Hydrogen in a hard sphere with a field gradient and a magnetic field

In atomic units and without spin, H = ½(p + A)² − 1/r + 0.3(2z² − x² − y²), with A = 0.2(−y, x, 0), in the continuum ball r < 3, with ψ = 0 at its wall. Enclose E, the lowest level with L_z = 0 and even parity in z. Levels are counted within that sector.

Bounds are rounded outwards (lower ones and floors down, upper ones up). Gaps come from the printed numbers.

Split off U = 0.3(2z² − x² − y²) + 0.02(x² + y²), which is at least −2.7 in the ball. The rest, including 0.2L_z, separates, and local energies bound its first levels:
level | orbital | at least | with U = −2.7
1 | 1s | −0.424 | −3.124
2 | 2s | 1.111 | −1.589
3 | 3d | 1.292 | −1.408
4 | 5g | 3.237 | 0.537
5 | 3s | 3.734 | 1.034

Try f = (3 − r)Y(0, 0), where Y(ℓ, m) are normalized spherical harmonics with Condon–Shortley signs.
  (2z² − x² − y²)Y(0, 0) = r²[(2√5/5)Y(2, 0)], and ⟨r²⟩ = 18/7.
  (x² + y²)Y(0, 0) = r²[(2/3)Y(0, 0) − (2√5/15)Y(2, 0)], and ⟨r²⟩ = 18/7.
With ⟨½p²⟩ = 5/9 and ⟨1/r⟩ = 5/6, E ≤ 5/9 − 5/6 + 6/175 ≤ −0.243, and the variance is 0.9766. Temple's bound E ≥ ⟨H⟩ − variance/(ρ − ⟨H⟩) needs a floor ρ under level 2 but above ⟨H⟩, and −1.589 is too low.

To raise it, replace U by sU − 2.7(1 − s), so that every level rises with s. A floor ρ for one level then stays valid at larger s. There, each negative root of (H − ρ)v = μ(H − ρ)²v in a basis gives a floor ρ + 1/μ for one of the levels below (Lehmann). With 56 polynomials, and each s chosen beforehand from their Ritz values:
s | floor used | new floors, from level 1 | seconds, given the matrices
0.1 | 1.034 for level 5 | −2.854, −1.341, −1.047, 0.878 | 0.003
0.6 | 0.878 for level 4 | −1.550, −0.266, 0.791 | 0.003
1 | 0.791 for level 3 | −0.566, 0.572 | 0.002
With ρ = 0.572 as the floor for level 2, the single function f gives E ≥ −0.2435 − 0.9766/0.8155 ≥ −1.5. Three orthogonal functions, each normalized, do better:
function | row of H | row of H² | coefficient
(3 − r)Y(0, 0) | −0.243, 0.464, 0.815 | 1.036, 1.250, 2.083 | 10
(3 − r)(r − 3/2)Y(0, 0) | 0.464, 1.207, 0.862 | 1.250, 4.372, 4.552 | −1
r²(3 − r)Y(2, 0) | 0.815, 0.862, 2.329 | 2.083, 4.552, 10.660 | −2
That mixture has ⟨H⟩ ≈ −52.209/105 ≈ −0.497, ⟨H²⟩ ≈ 60.5/105 ≈ 0.576 and variance 0.329, so −0.81 ≤ E ≤ −0.49.

Lehmann's lower bound is Temple's for the best mixture. Here it and Ritz's upper bound use polynomials in r, x, y and z that vanish at the wall, and Δ ≈ 1.14 is the distance to level 2.
degree | functions | Lehmann from 0.572 | Ritz | gap/Δ | seconds, given the matrices
1 | 1 | −1.5 | −0.2 | 1.1 | 0.004
2 | 2 | −0.89 | −0.37 | 0.46 | 0.004
3 | 4 | −0.609 | −0.530 | 0.069 | 0.003
4 | 6 | −0.577 | −0.550 | 0.024 | 0.003
5 | 9 | −0.5661 | −0.5620 | 0.0036 | 0.003
7 | 16 | −0.56518 | −0.56493 | 2.2e-4 | 0.003
9 | 25 | −0.565119 | −0.565086 | 2.9e-5 | 0.003
11 | 36 | −0.5650917 | −0.5650904 | 1.1e-6 | 0.003
14 | 56 | −0.5650904599 | −0.5650904580 | 1.7e-9 | 0.004
The first floor, −1.589, is below E itself.

The best function has ⟨2z² − x² − y²⟩ ≈ −1.17 (f has 0) and ⟨x² + y²⟩ ≈ 1.86 (f has 1.71), and its largest weights are 0.9194 on Y(0, 0), 0.0770 on Y(2, 0), 0.0035 on Y(4, 0), 9.0e-5 on Y(6, 0) and 1.3e-6 on Y(8, 0) (uncertified).

Scaling the applied fields:
factor | steps in s | level 2's floor before | after | lower | upper
0.1 | 1 | 0.841 | 0.992 | −0.42563 | −0.42562
0.3 | 1 | 0.301 | 0.978 | −0.43793 | −0.43792
0.7 | 2 | −0.779 | 0.742 | −0.49449 | −0.49448
1 | 3 | −1.589 | 0.572 | −0.56510 | −0.56509
1.3 | 5 | −2.399 | 0.420 | −0.66199 | −0.66198